Is there a gap in a four-state chain with the moves 01 ↔ 32 and 12 ↔ 21?

Each site of an infinite chain has the states |0⟩, |1⟩, |2⟩, |3⟩, and H = Σhᵢ, where hᵢ acts on 2 consecutive sites as P₁ + P₂, with orthogonal projectors on
P₁: |01⟩ − |32⟩
P₂: 2|12⟩ − 3|21⟩
Bound Δ, the infimum of the positive spectrum over all finite defects and domain walls between zero-energy states.

All bounds are rounded outwards (lower ones down, upper ones up). The factor after “at least” comes from the printed bounds, and is rounded down.

The moves conserve the counts N(1) + N(2) and N(1) + N(3). Up to period 3, the repeating patterns on which no term acts are 0, 1, 2, 3, 02, 03, 13, 002, 003, 022, 023, 031, 033, 113 and 133.

Upper bounds. H maps a finite defect in such patterns only to other shapes and positions of it, and any positive level among these is at least Δ (z is the Bloch phase per step, tried at ±1). A search of hundreds of defects for low levels gave these examples:
- …000 1 000… and …000 32 000… form a closed class, which stays in place. On it 2H = [[1,−1], [−1,1]]. Here there is 1 zero mode, and the next level is 1.
- …000 11 000…, …000 321 000… and …000 312 000… form a closed class, which stays in place. On it 26H = [[13,−13,0], [−13,31,−12], [0,−12,8]]. Here there is 1 zero mode, and the next level is (26 − 3√26)/26 ≤ 0.4117.
- …111 2 111… only hops, in steps of 1. On it 13H = 13 − 6z − 6z⁻¹. At z = 1 this is 1/13.

On 3 sites, h₁+h₂ splits the strings on which it acts into connected classes:
001 032 (and 7 more with this spectrum): [[1,−1], [−1,1]]/2, eigenvalues 0, 1
011 312 321: [[13,0,−13], [0,8,−12], [−13,−12,31]]/26, characteristic polynomial x(26x² − 52x + 17), eigenvalues 0, (26 − 3√26)/26, (26 + 3√26)/26
012 021 322: [[21,−12,−13], [−12,18,0], [−13,0,13]]/26, characteristic polynomial x(13x² − 26x + 11), eigenvalues 0, (13 − √26)/13, (13 + √26)/13
112 121 211 (and 1 more with this spectrum): [[4,−6,0], [−6,13,−6], [0,−6,9]]/13, eigenvalues 0, 7/13, 19/13

Lower bounds. Let εₘ be the least nonzero level of m consecutive terms with open ends. Terms more than 1 apart commute, so their products are ≥ 0, and ‖h‖ ≤ 1. Squaring the block and adding its translates, as Knabe did, then gives Δ ≥ (mεₘ − 1)/(m − 1), which no length below makes positive. Gosset and Mozgunov's weights j(m + 1 − j) on the terms give (35/32)(ε₅ − 1/7) at m = 5. A semidefinite program also finds a γ for which H² − γH splits into positive m-term pieces and positive distant products, so Δ ≥ γ.
m | largest matrix | εₘ ≥ | in the class of | Gosset–Mozgunov | unknowns in the program | γ | seconds
2 | 3 | 0.4116 | 011 | none | 2 | 0.0769230 | 0.04
3 | 6 | 0.2522 | 0111 | none | – | not run | 0.02
4 | 10 | 0.1872 | 01111 | none | – | not run | 0.06
5 | 20 | 0.1539 | 011111 | 0.0120 | – | not run | 0.1

A short certificate, checked exactly, is M = {h₁,h₂} + ΣᵢΣ_P aᵢ(P) Pᵢ ≥ 0, where h = ΣP:
projector | a₁, a₂ | 1 − Σa
P₁ | 3/4, 9/52 | 1/13
P₂ | 6/13, 6/13 | 1/13
The anticommutators have total weight 1 at distance 1, as in H², and farther terms commute and have products ≥ 0. So the translates of M add up to at most H² − (1/13)H, and Δ ≥ 1/13. On each class of connected states on which a term acts, M is
001 032 (and 3 more with this spectrum): [[9,−9], [−9,9]]/104, eigenvalues 0, 9/52
010 320 (and 1 more with this spectrum): [[3,−3], [−3,3]]/8, eigenvalues 0, 3/4
011 312 321: [[507,312,−975], [312,192,−600], [−975,−600,1875]]/1352, eigenvalues 0 (×2), 99/52
012 021 322: [[1115,−600,−715], [−600,432,312], [−715,312,507]]/1352, characteristic polynomial x(676x² − 1027x + 110), eigenvalues 0, 0.116, 1.40
112 121 211 (and 1 more with this spectrum): [[24,−60,36], [−60,150,−90], [36,−90,54]]/169, eigenvalues 0 (×2), 228/169
120 210 (and 1 more with this spectrum): [[24,−36], [−36,54]]/169, eigenvalues 0, 6/13

The certificate meets the last defect's level, so Δ = 1/13 exactly. The level ε₅ exceeds Δ by a factor of at least 2.0.